The order of the low levels of LiH₂³⁺ (equilateral triangle, R = 0.8 bohr)

Two electrons move in the continuum around fixed nuclei: Li, H(1) and H(2) form an equilateral triangle of side R, where R = 0.8. In atomic units Ĥ = h₁ + h₂ + 1/r₁₂, with h = −∇²/2 − 3/r_Li − 1/r_H(1) − 1/r_H(2). Energies omit the nuclear repulsion, 1/0.8 + 2·3/0.8 = 8.75. The point group is C2v, with Li at (0, 0, 0.28), H(1) at (0, 0.40, −0.42) and H(2) at (0, −0.40, −0.42). Levels are numbered 1¹A₁, 2¹A₁, … in each sector. How much of their order can be proved?

Bounds are rounded outwards (lower ones down, upper ones up). Gaps come from the printed numbers.

The states of h below −1.01 are counted by the eigenvalues above 1 of its Birman–Schwinger kernel. Expanding that in 1518 Sturmians, with a bound on the rest, shows that eigenvalue number 15 is at most 0.899, so there are only 14: 7×a₁ + 3×b₂ + 3×b₁ + a₂. Gaussian orbitals |i⟩ approximate those, and 5×a₁ + 3×b₂ + 3×b₁ + a₂ more allow for correlation. Bounds on their residuals prove h ≥ Σ eᵢ|i⟩⟨i| − 1.01(1 − P), where P projects on all 26. These are the main ones used below, with their radius about the centre of charge, their mean inverse distance from each kind of centre (which shows where they sit) and their e:

orbital | √⟨r²⟩ | ⟨1/r_Li⟩ | ⟨1/r_H(1)⟩ | e
1a₁ | 0.583 | 2.98 | 1.37 | −7.078
2a₁ | 1.05 | 1.32 | 1.40 | −3.421
1b₂ | 1.20 | 1.04 | 1.13 | −2.921
1b₁ | 1.30 | 1.00 | 0.88 | −2.658
3a₁ | 1.7 | 0.91 | 0.65 | −2.289

Without repulsion a configuration has its bare energy, the sum of its e. A state with an electron outside P is only known to lie above −7.078 − 1.01 = −8.088, a ceiling on every bound from these orbitals. Bazley's projection restores part of the repulsion: by Cauchy–Schwarz, 1/r₁₂ is at least the operator that is (Q r₁₂ Q)⁻¹ on a set Q of configurations and 0 elsewhere, so that replacement lowers every level. Here Q holds all 676 products, and the true Ĥ in the same space gives upper bounds (14 s). Each gap is relative to the level's distance below the one-electron ion at −7.077.

level | leading configuration (uncertified) | its bare energy | lower | upper | gap
1¹A₁ | (1a₁)² 97% | −7.078 − 7.078 = −14.156 | −12.497 | −12.386 | 2.1%
1³A₁ | 1a₁ 2a₁ 98% | −7.078 − 3.421 = −10.499 | −9.603 | −9.588 | 0.60%
2¹A₁ | 1a₁ 2a₁ 93% | −7.078 − 3.421 = −10.499 | −9.348 | −9.280 | 3.1%
1³B₂ | 1a₁ 1b₂ 98% | −7.078 − 2.921 = −9.999 | −9.148 | −9.135 | 0.63%
1¹B₂ | 1a₁ 1b₂ 94% | −7.078 − 2.921 = −9.999 | −9.014 | −8.977 | 1.9%
1³B₁ | 1a₁ 1b₁ 97% | −7.078 − 2.658 = −9.736 | −8.925 | −8.914 | 0.60%
1¹B₁ | 1a₁ 1b₁ 93% | −7.078 − 2.658 = −9.736 | −8.824 | −8.795 | 1.7%
2³A₁ | 1a₁ 3a₁ 97% | −7.078 − 2.289 = −9.367 | −8.708 | −8.696 | 0.74%
3¹A₁ | 1a₁ 3a₁ 92% | −7.078 − 2.289 = −9.367 | −8.625 | −8.588 | 2.4%

The same calculation puts every other level at −8.090 or above, so exactly 5·1 + 4·3 = 17 states lie lower, counting each level's spin and spatial degeneracy. The proved order is 1¹A₁ < 1³A₁ < 2¹A₁ < 1³B₂ < 1¹B₂ < 1³B₁ < 1¹B₁ < 2³A₁ < 3¹A₁.

Separate Temple–Lehmann bounds with correlated Gaussians narrow 1¹A₁ to [−12.39402231, −12.39401549], 1³A₁ to [−9.5906462, −9.5905478] and 1³B₂ to [−9.1375320, −9.1374322].

Where one configuration makes up at least half of both a triplet and a singlet of the same symmetry, the best of these enclosures test Hund's rule. The means are those of the pure configuration in each spin:

configuration | levels | ⟨r₁₂⟩ | ⟨1/r₁₂⟩ | singlet − triplet | lower level
1a₁ 2a₁ | 1³A₁, 2¹A₁ | 1.24, 1.05 | 0.944, 1.33 | [0.2425478, 0.3106462] | triplet
1a₁ 1b₂ | 1³B₂, 1¹B₂ | 1.31, 1.16 | 0.902, 1.13 | [0.1234322, 0.1605320] | triplet
1a₁ 1b₁ | 1³B₁, 1¹B₁ | 1.37, 1.24 | 0.867, 1.05 | [0.090, 0.130] | triplet
1a₁ 3a₁ | 2³A₁, 3¹A₁ | 1.67, 1.63 | 0.703, 0.859 | [0.071, 0.120] | triplet